The best shape of cluster for the spinless t–V model on the zigzag ladder at n = 1/5

Spinless fermions move on an infinite one-dimensional lattice. The bonds are of two types:
  α (first neighbours): j–(j+1), with t = 1, V = 2
  β (second neighbours): j–(j+2), with t = 0.8, V = 1.6
Each site has four bonds.

  H = Σ_bonds [−t T_ij + V n_i n_j],

with T_ij = c†_i c_j + h.c. and n_i = c†_i c_i. There are n = 1/5 fermions per site, and e is the ground-state energy per site.

Which of these clusters of six sites gives the highest lower bound on e?
  (a) 0 1 3 5 7 9
  (b) 0 2 3 5 7 9
  (c) 0 2 4 5 7 9
  (d) 0 2 3 5 6 8
  (e) 0 1 2 4 5 7
  (f) 0 1 2 4 5 6
  (g) 0 1 2 3 5 6
  (h) 0 1 2 3 4 6
  (i) 0 1 2 3 4 5

Bounds are rounded outwards (lower ones down, upper ones up). Gaps come from the printed numbers.

Averaging a ground state over the lattice's symmetries keeps its energy and gives equivalent terms equal means. So if a cluster operator h has the same total coefficient, for each type of term, as one cell of H − μ Σ n_i, then e − 0.2μ = ⟨h⟩, which is at least the lowest level λ of h over all sectors of particle number. Each bound has its own best μ, and a cluster's means refer to a mixture of the lowest states of h with the right density. A cell has one α bond and one β bond, so with the sites numbered as listed, equal weights are:
cluster | bonds | shape | weight of a bond (α, β) | of a site
(a) | α 12, β 23 34 45 56 | path | 1, 1/4 | 1/6
(b) | α 23, β 12 34 45 56 | path | 1, 1/4 | 1/6
(c) | α 34, β 12 23 45 56 | path | 1, 1/4 | 1/6
(d) | α 23 45, β 12 34 56 | path | 1/2, 1/3 | 1/6
(e) | α 12 23 45, β 13 34 56 | triangle, three dangling sites | 1/3, 1/3 | 1/6
(f) | α 12 23 45 56, β 13 34 46 | two triangles | 1/4, 1/3 | 1/6
(g) | α 12 23 34 56, β 13 24 45 | two triangles, two dangling sites | 1/4, 1/3 | 1/6
(h) | α 12 23 34 45, β 13 24 35 56 | three triangles, one dangling site | 1/4, 1/4 | 1/6
(i) | α 12 23 34 45 56, β 13 24 35 46 | four triangles | 1/5, 1/4 | 1/6

Upper bounds come from trial states. Uncorrelated sites, filled at random, have energy 0.144. A Hartree–Fock state with about equal densities on all sites gives e ≤ −0.5790. Matrix-product states of bond dimension 16 and 40 give e ≤ −0.5864 and −0.5865. A gap is the distance from a lower bound to −0.5865, relative to the energy 0.144 + 0.5865 = 0.7305 gained over the uncorrelated sites.

Each bound is at its best μ. N lists the particle numbers in one optimal mixture, with uncertified probabilities.
cluster | equal weights | optimized weights | gap | N | seconds
(a) | −1.0814 | −0.7039 | 16% | 1 (0.80), 2 (0.20) | <0.1
(b) | −1.0887 | −0.7006 | 16% | 1 (0.80), 2 (0.20) | <0.1
(c) | −1.0671 | −0.6993 | 15% | 1 (0.80), 2 (0.20) | <0.1
(d) | −0.7739 | −0.6931 | 15% | 1 (0.80), 2 (0.20) | <0.1
(e) | −0.7491 | −0.6867 | 14% | 1 (0.80), 2 (0.20) | <0.1
(f) | −0.7004 | −0.6788 | 13% | 1 (0.80), 2 (0.20) | <0.1
(g) | −0.7314 | −0.6765 | 12% | 1 (0.80), 2 (0.20) | 0.1
(h) | −0.7056 | −0.6679 | 11% | 1 (0.80), 2 (0.20) | 0.1
(i) | −0.6644 | −0.6521 | 9.0% | 1 (0.80), 2 (0.20) | <0.1

Cluster (i) is best either way. Here a cluster with more bonds always gives the better optimized bound. Reweighting helps (b) most, by 0.3881.

The weights of (a), at μ = −3.05, round to
  h = −T_12 − 0.19 T_23 − 0.26 T_34 − 0.22 T_45 − 0.13 T_56 + 2 n_1 n_2 + 0.61 n_2 n_3 + 0.4 n_3 n_4 + 0.38 n_4 n_5 + 0.21 n_5 n_6 + 0.93 n_1 + 1.1 n_2 + 0.33 n_3 + 0.36 n_4 + 0.26 n_5 + 0.07 n_6.
With 0, 1, 2, … fermions the lowest levels are about 0.00, −0.094, −0.093, 0.13, 0.86, 2.25, 6.65. The proved minimum gives e ≥ −0.0942 − 3.05 × 0.2 = −0.7042. A separate certificate, not shown, has less rounded coefficients, and its own minimum over all particle numbers gives −0.7039.

The weights of (h), at μ = −1.79, round to
  h = 0.04 T_12 − 0.6 T_23 − 0.41 T_34 − 0.03 T_45 − 0.26 T_13 + 0.17 T_24 − 0.4 T_35 − 0.31 T_56 − 0.02 n_1 n_2 + 0.84 n_2 n_3 + 0.88 n_3 n_4 + 0.3 n_4 n_5 + 0.5 n_1 n_3 + 0.02 n_2 n_4 + 0.88 n_3 n_5 + 0.2 n_5 n_6 − 0.02 n_1 + 0.13 n_2 + 1.23 n_3 − 0.03 n_4 + 0.36 n_5 + 0.12 n_6.
The levels are about 0.00, −0.311, −0.306, −0.306, −0.18, 0.83, 5.39. The proved minimum gives e ≥ −0.3110 − 1.79 × 0.2 = −0.6690. A separate certificate with less rounded coefficients gives −0.6679.

For (i), at μ = −1.31, h is the sum over rows of the coefficient times the average of the operators.
operators | equal share | mean at equal shares (uncertified) | optimized coefficient, rounded
T_ij on α bonds, total −1:
  T_12, T_56 | 2/5 | 0.33 | 0.06
  T_23, T_45 | 2/5 | 0.43 | −0.36
  T_34 | 1/5 | 0.46 | −0.7
T_ij on β bonds, total −0.8:
  T_13, T_46 | 1/2 | 0.34 | −0.63
  T_24, T_35 | 1/2 | 0.37 | −0.17
n_i n_j on α bonds, total 2:
  n_1 n_2, n_5 n_6 | 2/5 | 0.001 | 0.31
  n_2 n_3, n_4 n_5 | 2/5 | 0.001 | 0.62
  n_3 n_4 | 1/5 | 0.01 | 1.07
n_i n_j on β bonds, total 1.6:
  n_1 n_3, n_4 n_6 | 1/2 | 0.005 | 0.81
  n_2 n_4, n_3 n_5 | 1/2 | 0.01 | 0.79
n_i, total 1.31:
  n_1, n_6 | 1/3 | 0.15 | −0.03
  n_2, n_5 | 1/3 | 0.20 | −0.24
  n_3, n_4 | 1/3 | 0.25 | 1.58
The levels are about 0.00, −0.390, −0.391, −0.33, −0.19, 1.21, 4.91. The proved minimum gives e ≥ −0.3911 − 1.31 × 0.2 = −0.6531. A separate certificate with less rounded coefficients gives −0.6521. Equal weights let ⟨T_34⟩ exceed ⟨T_12⟩ by 0.13, and the optimum brings both to about 0.39.

The gap 0.0656 of (i) splits among the terms of H by the difference of their uncertified means:
term | coefficient per site | mean in the bound | in the best trial state | part of the gap
T_ij on α bonds | −1 | 0.3858 | 0.3719 | 0.014
T_ij on β bonds | −0.8 | 0.3475 | 0.2977 | 0.040
n_i n_j on α bonds | 2 | 0.0013 | 0.0028 | 0.003
n_i n_j on β bonds | 1.6 | 0.0057 | 0.0112 | 0.009

Two shapes can share H, each adding its own λ. Pairing (i) with (a), (b), (c), (d), (e), (f), (g) or (h) gains nothing at this precision.

Result: −0.6521 ≤ e ≤ −0.5865, a gap of 9.0%. The lower bound comes from the separate certificate for cluster (i). The best mean-field energy found, −0.5790, is too high by 0.0075 to 0.0731.

With V tripled, the optimized bounds become (a) −0.7019, (b) −0.6981, (c) −0.6967, (d) −0.6900, (e) −0.6819, (f) −0.6720, (g) −0.6694, (h) −0.6573 and (i) −0.6370, so the lead is unchanged.